Bound states of a waveguide junction with three leads

· · · ↑ ·
· ← A B ·
· · C · ·
· D E F G
H I · · ↓
J · · · ·

The lettered columns are 2, 1, 3, 1 and 2 wide, and the rows, from the top, 2, 3, 2, 1 and 2 high. Each arrow continues its row or column to infinity. With hard walls, bound the eigenvalues λₙ of −∇² below the continuum.

Bounds are rounded outwards (lower ones down, upper ones up). Gaps and binding energies come from the printed numbers.

The leads are 1 and 2 wide, so the continuum's edge is π²/4 = 2.467401. Cutting off the leads and separating these pieces, with Neumann conditions on all sides that aren't entirely wall, can only lower any level that lies below the edge:

piece | size | hard on | levels/π²
ACE | 3×7 | bottom, top | 0 + (1/7)² = 1/49; 0 + (2/7)² = 4/49; (1/3)² + (1/7)² = 58/441; 0 + (3/7)² = 9/49; (1/3)² + (2/7)² = 85/441; too high: (1/3)² + (3/7)² = 130/441
B | 1×2 | right, bottom | too high: (1/2)² + (1/4)² = 5/16
D | 1×2 | left, top | too high: (1/2)² + (1/4)² = 5/16
FG | 3×2 | right, top | (1/6)² + (1/4)² = 13/144; too high: (1/2)² + (1/4)² = 5/16
H | 2×1 | left, top | too high: (1/4)² + (1/2)² = 5/16
I | 1×1 | right, bottom | too high: (1/2)² + (1/2)² = 1/2
J | 2×2 | left, right, bottom | too high: (1/2)² + (1/4)² = 5/16

With six values below 1/4, at most six levels lie there. Hard walls around ACE (3×7, with 58/441 and 85/441) prove at least two.

Cut each lead off. A hard wall at the cut raises the levels. A Robin wall with the coefficient κ = √(t − ε), where t is that lead's threshold, can only lower any level that lies below the energy ε. With ε at the edge, finite elements (Lehmann–Goerisch from below, Ritz from above) bracket the count:

lead kept, in widths | Robin levels ≥ | hard levels ≤ | count | time
0 | 1.122, 1.490, 2.071, 2.446, 3.108 | 1.199, 1.645, 2.534 | 2 to 4 | 0.5 s
1/2 | 1.165, 1.553, 2.227, 2.456, 2.888 | 1.172, 1.574, 2.402, 2.620 | 3 to 4 | 0.5 s
3/2 | 1.168, 1.562, 2.280, 2.459, 2.648 | 1.169, 1.564, 2.311, 2.512 | 3 to 4 | 0.6 s

Putting ε at each level gives the lower bounds below, and trial tails that decay at the rate κ give the upper ones. Binding is the edge minus the upper bound.

n | widest lead's κ | lower | upper | binding/edge | gap/binding
1 | 1.139 | 1.16859 | 1.16861 | 52.6% | 0.0015%
2 | 0.9507 | 1.56325 | 1.56327 | 36.6% | 0.0022%
3 | 0.4166 | 2.29366 | 2.29378 | 7.04% | 0.069%
4 | 0.04949 | 2.464901 | 2.464947 | 0.099% | 1.9%

So exactly four levels lie below the edge, and the hard walls miss one. The maps give the trial probabilities in percent (uncertified), with the sign of ψ, or ± where both signs matter.

n = 1, with 1% in the leads:
 ·  · 18 <1  ·
 ·  · 61  ·  ·
 · <1 19  1 <1
<1 <1  ·  ·  ·
<1  ·  ·  ·  ·

n = 2, with 2% in the leads:
  ·   · +34  +1   ·
  ·   · ±25   ·   ·
  ·  −1 −34  −2  −1
 <1  <1   ·   ·   ·
 <1   ·   ·   ·   ·

n = 3, with 26% in the leads:
  ·   ·  +6  <1   ·
  ·   · −10   ·   ·
  ·  <1  +6 +13 +39
 <1  <1   ·   ·   ·
 <1   ·   ·   ·   ·

n = 4, with 68% in the leads:
  ·   ·  −7  <1   ·
  ·   · +12   ·   ·
  ·  −1  −9  <1  +3
 <1  <1   ·   ·   ·
 <1   ·   ·   ·   ·